Two qubits with antisymmetric exchange, and two modes with transverse coupling

With Pauli matrices X, Y, Z and untruncated oscillators a and b, in units of a's quantum,
H = 1.5Z₁ + 3Z₂ + 0.5(X₁Z₂ − Z₁X₂) + a†a + 0.5b†b + 0.4(X₁ + X₂)(a + a†) + 0.6X₁(b + b†).
Bound the ground energy E from below, by sums of squares and by constraints on the ground state's moments.

Bounds are rounded outwards (lower ones down, upper ones up). Gaps and percentages come from the printed numbers, unless stated otherwise.

H is real. A Ritz state with up to 12 quanta gives E ≤ −4.96020922, which is S ≈ 0.338 below the uncoupled level at −4.6225. Dropping the squares A†A with A = 0.4(X₁ + X₂) + a and 0.5A†A with A = 1.2X₁ + b leaves −1.04 + 1.5Z₁ + 3Z₂ − 0.32X₁X₂ + 0.5(X₁Z₂ − Z₁X₂), so E ≥ −5.6736, a gap of 2.1 S.

Any other squares A†A may be dropped too, if what remains acts on the qubits alone. Letting A combine a, a†, b, b† and qubit operators of the same symmetry gives −4.9906, closing 96% of that gap. Further terms in A, the best pair first, with the runners-up in brackets:
X₁b and X₁b†: −4.9711, 98% closed (in their place, the pair with X₁Z₂b would reach about −4.9720 and that with Z₁b −4.9752).
Z₁a and Z₁a†: −4.9627, 99.7% closed (in their place, the pair with iY₁a would reach about −4.9633 and that with Z₁Z₂a −4.9634).

Pruned and rounded, such a certificate is H = R + Σ Qᵢⱼvᵢ†vⱼ, with Q positive semidefinite and given by its lower triangle:
v = (X₁, iY₁, Z₁, X₂, iY₂, a, a†, b, b†),
Q = [1.041; −0.737, 0.638; 0.159, −0.229, 0.173; 0.056, −0.029, −0.175, 1.224; −0.112, 0.087, 0.146, −1.195, 1.181; 0.288, −0.113, −0.027, 0.235, −0.175, 0.953; 0.112, −0.113, 0.027, 0.165, −0.175, 0, 0.047; 0.438, −0.174, −0.085, 0, −0.02, −0.035, 0.012, 0.442; 0.162, −0.174, 0.085, 0, −0.02, −0.012, 0.035, 0, 0.058].
Expanding reproduces H's terms with oscillators, for example:
X₁a: 0.288 + 0.112 = 0.4
X₂a: 0.235 + 0.165 = 0.4
X₁b: 0.438 + 0.162 = 0.6
a†a: 0.953 + 0.047 = 1
b†b: 0.442 + 0.058 = 0.5
iY₁a: 0.113 − 0.113 = 0
Z₁a: −0.027 + 0.027 = 0
iY₂a: 0.175 − 0.175 = 0
iY₁b: 0.174 − 0.174 = 0
Z₁b: −0.085 + 0.085 = 0
What remains is R = −4.362 + 0.458X₁ + 0.026Z₁ + 0.61Z₂ − 0.112X₁X₂ + 0.5X₁Z₂ − 0.174Y₁Y₂ − 0.15Z₁X₂, whose lowest eigenvalue gives E ≥ −5.022. This short version closes 91% of the first gap.

Allowing every A that is linear in the oscillators is the same as minimizing ⟨H⟩ over moments of degree 2 with all ⟨A†A⟩ ≥ 0, and gives −4.96055. An eigenstate also has ⟨[H, O]⟩ = 0, which that optimum violates. Of the most violated cases, these four gain most, with shares from unrounded bounds:
[H, X₁b²] = −1.2b − X₁b² + 3iY₁b² − iY₁X₂b² has the mean 0.024. Imposed alone, it closes 10% of what is left.
[H, Z₁b] = −0.6iY₁ − 0.5Z₁b − iY₁Z₂b − 0.8i(Y₁ab + Y₁a†b) − 1.2i(Y₁b² + Y₁b†b) has the mean −0.0097. Imposed alone, it closes 7.6% of what is left.
[H, Z₁Z₂b] = −0.6iY₁Z₂ − i(Y₁b − Y₂b) − 0.5Z₁Z₂b − 0.8i(Y₁Z₂ab + Y₁Z₂a†b + Z₁Y₂ab + Z₁Y₂a†b) − 1.2i(Y₁Z₂b² + Y₁Z₂b†b) has the mean 0.0096. Imposed alone, it closes 7.2% of what is left.
[H, X₂b²] = −1.2X₁X₂b − X₂b² + 6iY₂b² + iX₁Y₂b² has the mean 0.038. Imposed alone, it closes 6.9% of what is left.
A ground state has ⟨O†[H, O]⟩ ≥ 0 as well, since O cannot lower its energy. The cases that limit the fourth moments are
O = a²: ⟨0.8(X₁a†²a + X₂a†²a) + 2a†²a²⟩ ≤ 0.
O = ab: ⟨0.6X₁a†b†a + 0.4(X₁a†b†b + X₂a†b†b) + 1.5a†b†ab⟩ ≤ 0.
O = b²: ⟨1.2X₁b†²b + b†²b²⟩ ≤ 0.

In the table O runs over the products whose commutator fits the degree, and ⟨Oᵢ†[H, Oⱼ]⟩ is a positive matrix.
constraints | moments | lower bound | gap/S | time
degree 2: squares | 125 | −4.96055 | 0.0010 | 30 ms
and [H, O] | 125 | −4.960274 | 1.9e-4 | 40 ms
and O†[H, O] | 125 | −4.960273 | 1.9e-4 | 0.1 s
degree 4: squares alone | 571 | −4.96055 | 0.0010 | 0.7 s
and O†[H, O] for O = a², ab, b² | 571 | −4.96032 | 3.3e-4 | 0.7 s
and [H, O] | 571 | −4.960230 | 6.1e-5 | 1 s
and O†[H, O] | 571 | −4.96020924* | 5.9e-8 | 5 s
*Proved, but the solver was too inaccurate to tell whether these constraints give more.
Squares of degree 4 alone gain nothing, as their quartic terms cannot cancel. The solver's residuals are bounded with the ground state's ‖aᵏψ‖ ≤ 0.8ᵏ and ‖bᵏψ‖ ≤ 1.2ᵏ, which follow from taking those powers for O. Maximizing ⟨H⟩ under the last row's constraints gives E ≤ −4.9602092 with no trial state.

With ⟨H⟩ held below the Ritz bound, the sixth row encloses these moments of the equal mixture of ground states:
moment | first row's optimum (uncertified) | proved
⟨Z₁⟩ | −0.678 | [−0.6775, −0.6773]
⟨Z₂⟩ | −0.988 | [−0.9878, −0.9877]
⟨X₁Z₂⟩ | −0.679 | [−0.6813, −0.6810]
⟨Z₁X₂⟩ | 0.101 | [0.1006, 0.1007]
⟨X₁a⟩ | −0.236 | [−0.2363, −0.2362]
⟨X₂a⟩ | −0.054 | [−0.0541, −0.0539]
⟨X₁b⟩ | −0.656 | [−0.6562, −0.6559]
⟨a²⟩ | 0.116 | [0.1160, 0.1162]
⟨a†a⟩ | 0.079 | [0.0790, 0.0792]